Landau levels with both Rashba and Dresselhaus coupling

An electron in the continuum plane has H = ½π² + 0.4(σ_xπ_y − σ_yπ_x) + 0.8(σ_xπ_x − σ_yπ_y) + 0.25σ_z, with π = p + 0.25(−y, x) for a field B = 0.5, Pauli matrices σ and ħ = m = e = 1. With n the Landau index, the parity (−1)ⁿσ_z is conserved. Enclose E, the lowest Landau level of parity −1.

Bounds, including intermediate ones, are rounded outwards (lower ones down, upper ones up). Relative gaps and percentages come from the printed numbers.

The state (n, σ_z) has energy ½(n + ½) + 0.25σ_z. The Rashba term joins (n, ↑) to (n + 1, ↓), with the squared element 2·0.5·0.4²(n + 1) = 0.16(n + 1). The Dresselhaus term joins (n, ↓) to (n + 1, ↑), with 0.64(n + 1). The sector is a chain with energies aᵢ and bonds bᵢ from i to i + 1:
i | n, spin | aᵢ | bᵢ²
0 | 0, ↓ | 0 | 0.64
1 | 1, ↑ | 1 | 0.32
2 | 2, ↓ | 1 | 1.92
3 | 3, ↑ | 2 | 0.64
4 | 4, ↓ | 2 | 3.2
5 | 5, ↑ | 3 | 0.96
6 | 6, ↓ | 3 | 4.48
7 | 7, ↑ | 4 | 1.28
8 | 8, ↓ | 4 | 5.76
9 | 9, ↑ | 5 | 1.6
10 | 10, ↓ | 5 | 7.04
11 | 11, ↑ | 6 | 1.92

Completing the square on the lowering operator leaves 0.25 + 0.25 − 0.32 = 0.18 for ↑ and 0.25 − 0.25 − 1.28 = −1.28 for ↓, so H ≥ −1.28.

Cutting the chain gives upper bounds. For lower bounds, Cauchy–Schwarz trades each bond b of the tail for shifts −w and −b²/w of its two sites. If the tail then stays above ε, there are at most as many levels below ε as negative pivots dᵢ = aᵢ − ε − bᵢ²/dᵢ₊₁.

Keep 5 sites, with w alternating between 1.3 and 0.43 from b₄ on. Site 5 becomes 3 − 0.43 − 3.2/1.3 ≥ 0.108, and site 6 becomes 3 − 1.3 − 0.96/0.43 ≥ −0.533. Every two sites these rise by 0.015 and 0.26. At ε = −0.583:
  d₄ = 2.583 − 1.3 ≈ 1.283
  d₃ = 2.583 − 0.64/1.283 ≈ 2.08417
  d₂ = 1.583 − 1.92/2.08417 ≈ 0.66177
  d₁ = 1.583 − 0.32/0.66177 ≈ 1.09945
  d₀ = 0.583 − 0.64/1.09945 ≈ 0.00089
With no negative pivots, E ≥ −0.583. The plain cut at ε = −0.565 has
  d₄ = 2.565
  d₃ = 2.565 − 0.64/2.565 ≈ 2.3155
  d₂ = 1.565 − 1.92/2.3155 ≈ 0.7358
  d₁ = 1.565 − 0.32/0.7358 ≈ 1.1301
  d₀ = 0.565 − 0.64/1.1301 ≈ −0.0013
With one negative pivot, E ≤ −0.565.

Keep 10 sites, with w alternating between 0.38 and 1.3 from b₉ on. Site 10 becomes 5 − 1.3 − 1.6/0.38 ≥ −0.5105264, and site 11 becomes 6 − 0.38 − 7.04/1.3 ≥ 0.2046153. Every two sites these rise by 0.16 and 0.015. At ε = −0.5755553:
  d₉ = 5.5755553 − 0.38 ≈ 5.1955553
  d₈ = 4.5755553 − 5.76/5.1955553 ≈ 3.4669154
  d₇ = 4.5755553 − 1.28/3.4669154 ≈ 4.20635102
  d₆ = 3.5755553 − 4.48/4.20635102 ≈ 2.510499155
  d₅ = 3.5755553 − 0.96/2.510499155 ≈ 3.193161226
  d₄ = 2.5755553 − 3.2/3.193161226 ≈ 1.573413606
  d₃ = 2.5755553 − 0.64/1.573413606 ≈ 2.1687963921
  d₂ = 1.5755553 − 1.92/2.1687963921 ≈ 0.6902716436
  d₁ = 1.5755553 − 0.32/0.6902716436 ≈ 1.111969691
  d₀ = 0.5755553 − 0.64/1.111969691 ≈ 0.000000044
With no negative pivots, E ≥ −0.5755553. The plain cut at ε = −0.5755535 has
  d₉ = 5.5755535
  d₈ = 4.5755535 − 5.76/5.5755535 ≈ 3.5424722
  d₇ = 4.5755535 − 1.28/3.5424722 ≈ 4.21422392
  d₆ = 3.5755535 − 4.48/4.21422392 ≈ 2.51248706
  d₅ = 3.5755535 − 0.96/2.51248706 ≈ 3.19346198
  d₄ = 2.5755535 − 3.2/3.19346198 ≈ 1.573506186
  d₃ = 2.5755535 − 0.64/1.573506186 ≈ 2.16881852
  d₂ = 1.5755535 − 1.92/2.16881852 ≈ 0.69027888
  d₁ = 1.5755535 − 0.32/0.69027888 ≈ 1.11197275
  d₀ = 0.5755535 − 0.64/1.11197275 ≈ −0.00000017
With one negative pivot, E ≤ −0.5755535.

In exact arithmetic, with gaps relative to the cyclotron energy 0.5:
sites | first w | lower | upper | relative gap | seconds
1 | 1.3 | −1.4 | 0.1 | 3.0 | 0.03
2 | 0.8 | −0.71 | −0.44 | 0.54 | 0.03
3 | 1.3 | −0.71 | −0.49 | 0.44 | 0.03
4 | 0.5 | −0.583 | −0.554 | 0.058 | 0.03
5 | 1.3 | −0.583 | −0.565 | 0.036 | 0.04
6 | 0.44 | −0.5759 | −0.5737 | 0.0044 | 0.03
8 | 0.41 | −0.575565 | −0.575484 | 1.6e-4 | 0.03
10 | 0.38 | −0.5755553 | −0.5755535 | 3.6e-6 | 0.04
12 | 0.37 | −0.575555183 | −0.575555157 | 5.2e-8 | 0.04

The eigenstate's weights on sites 0 to 9 are about 0.4860, 0.2516, 0.1689, 0.0690, 0.0178, 0.0056, 8.5e-4, 2.2e-4, 2.3e-5 and 4.9e-6 (uncertified). They give ⟨σ_z⟩ ≈ −0.347. Second-order perturbation theory from site 0 gives 0 − 0.64/1 ≈ −0.6400, which is below the best lower bound by 13% of 0.5.

The first three levels of each parity:
parity | level | lower | upper
+1 | 1 | −0.49970 | −0.49969
+1 | 2 | 0.05735 | 0.05736
+1 | 3 | 0.57271 | 0.57272
−1 | 1 | −0.57556 | −0.57555
−1 | 2 | −0.16319 | −0.16318
−1 | 3 | 0.40085 | 0.40086
The ground level has parity −1, and the first gap lies between 0.07585 and 0.07587, against 0.5 without spin–orbit coupling.